First stop band of a dielectric stack of four layers

An infinite stack of period 1 has thicknesses d = 0.1, 0.1, 0.3 and 0.5 and permittivities ε = 12, 2.25, 1 and 16. Let ν be the period over the vacuum wavelength, and λ = (2πν)². At normal incidence −(p u′)′ = λ w u, with p = 1 and w = ε. Bound the edges ν₁ and ν₂ of the first gap.

Bounds are rounded outwards (lower ones down, upper ones up). Percentages come from the printed numbers, and those after “at least” are rounded down.

The edges are the two lowest antiperiodic eigenvalues λⱼ = 1/xⱼ, and by Hadamard's theorem the period's transfer matrix has (2 + tr T)/4 = Π(1 − λxⱼ). A layer with r = d/p, m = wd and φ² = λrm multiplies (u, pu′) by [[cos φ, r sin φ/φ], [−λm sin φ/φ, cos φ]]. The running product T is a power series with exact rational coefficients, shown here cut short and rounded:

through layer | r | m | T₁₁ | T₁₂ | T₂₁ | T₂₂
1 | 0.1 | 1.2 | 1 − 0.06λ + 0.0006λ² | 0.1 − 0.002λ | −1.2λ + 0.024λ² | 1 − 0.06λ + 0.0006λ²
2 | 0.1 | 0.225 | 1 − 0.19125λ + 0.0041461λ² | 0.2 − 0.0095λ | −1.425λ + 0.051844λ² | 1 − 0.09375λ + 0.0018305λ²
3 | 0.3 | 0.3 | 1 − 0.66375λ + 0.035055λ² | 0.5 − 0.051125λ | −1.725λ + 0.17784λ² | 1 − 0.19875λ + 0.010137λ²
4 | 0.5 | 8 | 1 − 3.5263λ + 2.6931λ² | 1 − 1.4838λ | −9.725λ + 14.271λ² | 1 − 6.1988λ + 4.1500λ²

The full, unrounded product has
(2 + tr T)/4 ≈ 1 − 2.43125 λ + 1.71078 λ² − 0.460005 λ³ + 0.0650479 λ⁴ − 0.00567688 λ⁵ + …

The xⱼ are the Green's operator's eigenvalues, all positive, and Newton's identities give its traces sₙ = Σ xⱼⁿ:
s₁ = Σr Σm/4 = 1×9.725/4 = 2.43125
s₂ ≈ 2.43125 s₁ − 1.71078 × 2 ≈ 2.48942
s₃ ≈ 2.43125 s₂ − 1.71078 s₁ + 0.460005 × 3 ≈ 3.27308
s₄ ≈ 2.43125 s₃ − 1.71078 s₂ + 0.460005 s₁ − 0.0650479 × 4 ≈ 4.55702
s₅ ≈ 2.43125 s₄ − 1.71078 s₃ + 0.460005 s₂ − 0.0650479 s₁ + 0.00567688 × 5 ≈ 6.49512

Since x₁ ≤ s₁, ν₁ ≥ 0.102 (Lyapunov, Krein). The ratio sₙ/sₙ₋₁ bounds x₁ from below, being a weighted mean of the xⱼ. Likewise the roots of (s₃ − xs₂)(s₅ − xs₄) = (s₄ − xs₃)² are Ritz values, and bound x₁ and x₂ from below. From these s₂ to s₅, x² − 1.9858x + 0.78034 ≈ 0, so x₁ ≥ 1.4462 and x₂ ≥ 0.539. Each leaves less of s₅ for the other: x₁⁵ + x₂⁵ ≤ s₅, with x₂ ≤ x₁, gives x₁ ≤ 1.4519 and x₂ ≤ 0.701. The exact traces confirm all four. Without rounding, in terms of ν = 1/(2π√x), and ending at other traces, against a true gap of about 0.072463 (uncertified, from the roots of 2 + tr T):

last trace | ν₁ | ν₂ | share of the gap proved
1 | ≥ 0.102 | ≥ 0.144 | none
2 | [0.126, 0.158] | ≥ 0.150 | none
3 | [0.1306, 0.1389] | ≥ 0.159 | 27.7%
4 | [0.1316, 0.1340] | [0.169, 0.316] | 48.3%
5 | [0.13208, 0.13235] | [0.190, 0.217] | 79.6%
6 | [0.132156, 0.132175] | [0.2012, 0.2065] | 95.3%
7 | [0.1321615, 0.1321629] | [0.20402, 0.20492] | 99.2%
8 | [0.1321619, 0.1321620] | [0.20451, 0.20468] | 99.8%
9 | [0.1321619, 0.1321620] | [0.204606, 0.204634] | 99.97%

Nine traces take 37 ms and forbid 0.1321620 < ν < 0.204606, a band 43% as wide as its central frequency. By their upper bounds, the two edges supply at least 59% and 24% of s₁, and 93% and 6.7% of s₃. The travel time is Σ√(rm) ≈ 0.346 + 0.150 + 0.300 + 2.00, so Bragg's condition gives ν ≈ 0.179, inside the gap.